Delsarte–Yudin bounds for 55 axes on ℝP² with the Gaussian core exp(−15r²)

N = 55 undirected axes in ℝ³ act as classical particles. Two at an angle θ have the distance r = sin θ. The energy E sums exp(−15r²) over all 1485 pairs, and E₀ is its minimum.

Bounds are rounded outwards (lower ones down, upper ones up). Gaps come from the printed bounds, and shares of the gap are rounded so that they add up.

With t = cos²θ, a pair has f(t) = exp(15t − 15). The zonal polynomials of ℝP² are P₁ = (3t − 1)/2, P₂ = (35t² − 30t + 3)/8, P₃ = (231t³ − 315t² + 105t − 5)/16, P₄ = (6435t⁴ − 12012t³ + 6930t² − 1260t + 35)/128, P₅ = (46189t⁵ − 109395t⁴ + 90090t³ − 30030t² + 3465t − 63)/256, P₆ = (676039t⁶ − 1939938t⁵ + 2078505t⁴ − 1021020t³ + 225225t² − 18018t + 231)/1024, … By the addition theorem, each structure factor S_k = 1 + (2/55) Σ_pairs P_k(t) is a sum of squares. For h = Σ c_k P_k,
E = 1512.5 c₀ − 27.5 h(1) + Σ_pairs (f − h) + 27.5 Σ_(k≥1) c_k S_k,
so E₀ ≥ 1512.5 c₀ − 27.5 h(1) if h ≤ f and c₁, c₂, … ≥ 0.

Where should h touch f? The uniform moments are ⟨t^j⟩ = 1/3, 1/5, 1/7, 1/9, 1/11, 1/13, 1/15, 1/17, 1/19, … If S₁ to S_m vanished, a particle's 54 partners would have Σ t^j = 55⟨t^j⟩ − 1 = 52/3, 10, 48/7, 46/9, 4, 42/13, 8/3, 38/17, 36/19, … up to j = m. Rule m, the Gauss or Radau quadrature for these sums, puts w partners at each root t of a polynomial. As f's derivatives are nonnegative, its Hermite interpolant there is an h ≤ f. Each has c_k ≥ 0, and proves E₀ ≥ 27.5 Σ w f. The last column is the rule's own 1 + Σ w P_(m+1)(t), which no real configuration can make negative. All entries are calculated from the unrounded t and w.
m | polynomial | t (w) | f(t) | lower bound | S_(m+1)
1 | 81t − 26 | 0.321 (54) | 3.773×10⁻⁵ | 0.05 | −19
2 | t(26t − 15) | 0 (23.96), 15/26 (30.04) | 3.059×10⁻⁷, 0.001753 | 1.4 | −16
3 | 343t² − 282t + 27 | 0.111 (35.1), 0.712 (18.9) | 1.608×10⁻⁶, 0.01321 | 6.8 | −13
4 | t(567t² − 602t + 123) | 0 (15.26), 0.276 (25.71), 0.786 (13.03) | 3.059×10⁻⁷, 1.925×10⁻⁵, 0.04011 | 14.3 | −11
5 | 924t³ − 1197t² + 378t − 17 | 0.054 (25.01), 0.413 (19.34), 0.828 (9.65) | 6.850×10⁻⁷, 0.0001505, 0.07631 | 20.33 | −9.0
6 | t(7293t³ − 11088t² + 4725t − 490) | 0 (11.08), 0.153 (20.28), 0.514 (14.99), 0.854 (7.64) | 3.059×10⁻⁷, 3.049×10⁻⁶, 0.0006779, 0.1111 | 23.63 | −7.0
7 | 34749t⁴ − 60060t³ + 31878t² − 5292t + 133 | 0.030 (18.96), 0.250 (16.5), 0.581 (12.03), 0.867 (6.51) | 4.825×10⁻⁷, 1.305×10⁻⁵, 0.001857, 0.1361 | 24.985 | −4.3
8 | t(4199t⁴ − 7956t³ + 4914t² − 1092t + 63) | 0 (8.26), 0.087 (15.78), 0.319 (13.64), 0.615 (10.29), 0.872 (6.03) | 3.059×10⁻⁷, 1.136×10⁻⁶, 3.689×10⁻⁵, 0.003124, 0.1474 | 25.335 | 0
The rule for m = 9 is the same. Rule 8 has S₁₀ = 12, S₁₁ = −3.8, S₁₂ = −0.34, S₁₃ = 0.23, S₁₄ = 0.48.

For an explicit h of degree 5, round the nodes to 0.05, 0.05, 0.4, 0.4, 0.85, 0.85 (doubled where h is tangent). Calculated unrounded and shown to 6 decimals, f's divided differences are
order 0: 0.000001, 0.000001, 0.000123, 0.000123, 0.105399, 0.105399
order 1: 0.00001, 0.000351, 0.001851, 0.233946, 1.580988
order 2: 0.000974, 0.004287, 0.515767, 2.993427
order 3: 0.009464, 0.63935, 5.505911
order 4: 0.787357, 6.083201
order 5: 6.619805
h = 0.000001 + 0.00001(t − 0.05) + 0.000974(t − 0.05)² + 0.009464(t − 0.05)²(t − 0.4) + 0.787357(t − 0.05)²(t − 0.4)² + 6.619805(t − 0.05)²(t − 0.4)²(t − 0.85)
= −0.001943 + 0.090073t − 1.296487t² + 5.970296t³ − 10.797301t⁴ + 6.619805t⁵
= 0.023784 + 0.114268 P₁ + 0.162295 P₂ + 0.150313 P₃ + 0.097093 P₄ + 0.03669 P₅.
Here f − h = (t − 0.05)²(t − 0.4)²(t − 0.85)² f⁽⁶⁾(ξ)/720 ≥ 0, h(1) = 0.584443 and E₀ ≥ 19.9.

Rule 8 violates S₁₁ ≥ 0. Linear programs go further, with h ≤ f proved in interval arithmetic.
degree | k > 8 held at S_k ≈ 0 | nearest shells t (w) with w ≥ 0.01, uncertified | lower bound | next S_k ≤ −0.002 (k ≤ 26) | seconds
11 | 11 | 0.328 (13.12), 0.618 (10.12), 0.873 (6) | 25.349 | S₁₂ = −4.3 | 0.05
12 | 11, 12 | 0.354 (10.87), 0.623 (9.76), 0.873 (5.95) | 25.367 | S₁₃ = −4.3 | 0.04
13 | 11, 12, 13 | 0.426 (5.44), 0.632 (9.01), 0.874 (5.9) | 25.384 | S₁₄ = −3.8 | 0.04
14 | 11, 12, 13, 14 | 0.508 (4.4), 0.645 (7.52), 0.874 (5.84) | 25.398 | S₁₅ = −2.8 | 0.05
26 | 11, 12, 13, 14, 15, 16, 19, 22, 23, 24, 25 | 0.567 (5.89), 0.666 (4.93), 0.875 (5.78) | 25.407 | – | 0.08

The best of 1000 numerical descents has, numerically, the point group D2h and 18 kinds of site, with t from 0 to 0.900. Its verified energy gives 25.407 ≤ E₀ ≤ 25.530. Relative to the upper bound, the gap is 100% at degree 1, 95% at 2, 73% at 3, 44% at 4, 20% at 5, 7.4% at 6, 2.1% at 7, 0.76% at 8, 0.71% at 11, 0.64% at 12, 0.57% at 13, 0.52% at 14 and 0.48% at 26.

Of the remaining gap of 0.123, Σ (f − h) supplies 38.5% (all shares are uncertified, and from unrounded values). Here the trial's pairs are assigned to the relaxed optimum's nearest shell in t, for the first 7 of 10:
r | partners, relaxed | partners, trial | share of gap
0.354 | 5.78 | 6.33 | 37.9%
0.578 | 4.93 | 3.85 | 0.4%
0.658 | 5.89 | 6.55 | 0.2%
0.786 | 1.75 | 3.42 | under 0.1%
0.815 | 7.66 | 4.44 | under 0.1%
0.878 | 5.05 | 6.95 | under 0.1%
0.936 | 3.90 | 4.36 | under 0.1%
The S_k supply 61.5%, with 20.1% from those that the next table leaves out. Forbidding P_k at degree 26 adds the last column to the relative gap. A 0 means zero within the solvers' tolerance.
k | c_k | relaxed S_k | trial S_k | share of gap | loss
1 | 0.145 | 0 | 0.00032 | 1.1% | 100%
2 | 0.200 | 0 | 0.00035 | 1.6% | 98%
6 | 0.0424 | 0 | 0.0025 | 2.4% | 16%
7 | 0.0159 | 0 | 0.014 | 5.2% | 5.7%
8 | 0.00369 | 0 | 0.11 | 9.4% | 1.4%
9 | 0 | 1.9 | 3.2 | 0% | 0
10 | 0 | 6.4 | 3.8 | 0% | 0
11 | 0.000810 | 0 | 0.58 | 10.5% | 0.15%
12 | 0.00123 | 0 | 0.41 | 11.2% | 0.13%

No slack term can exceed the gap, so a ground state has every r ≥ 0.05 (by interval bounds on the last f − h; the trial's least is 0.316) and S₁ ≤ 0.123/(27.5c₁) ≤ 0.031.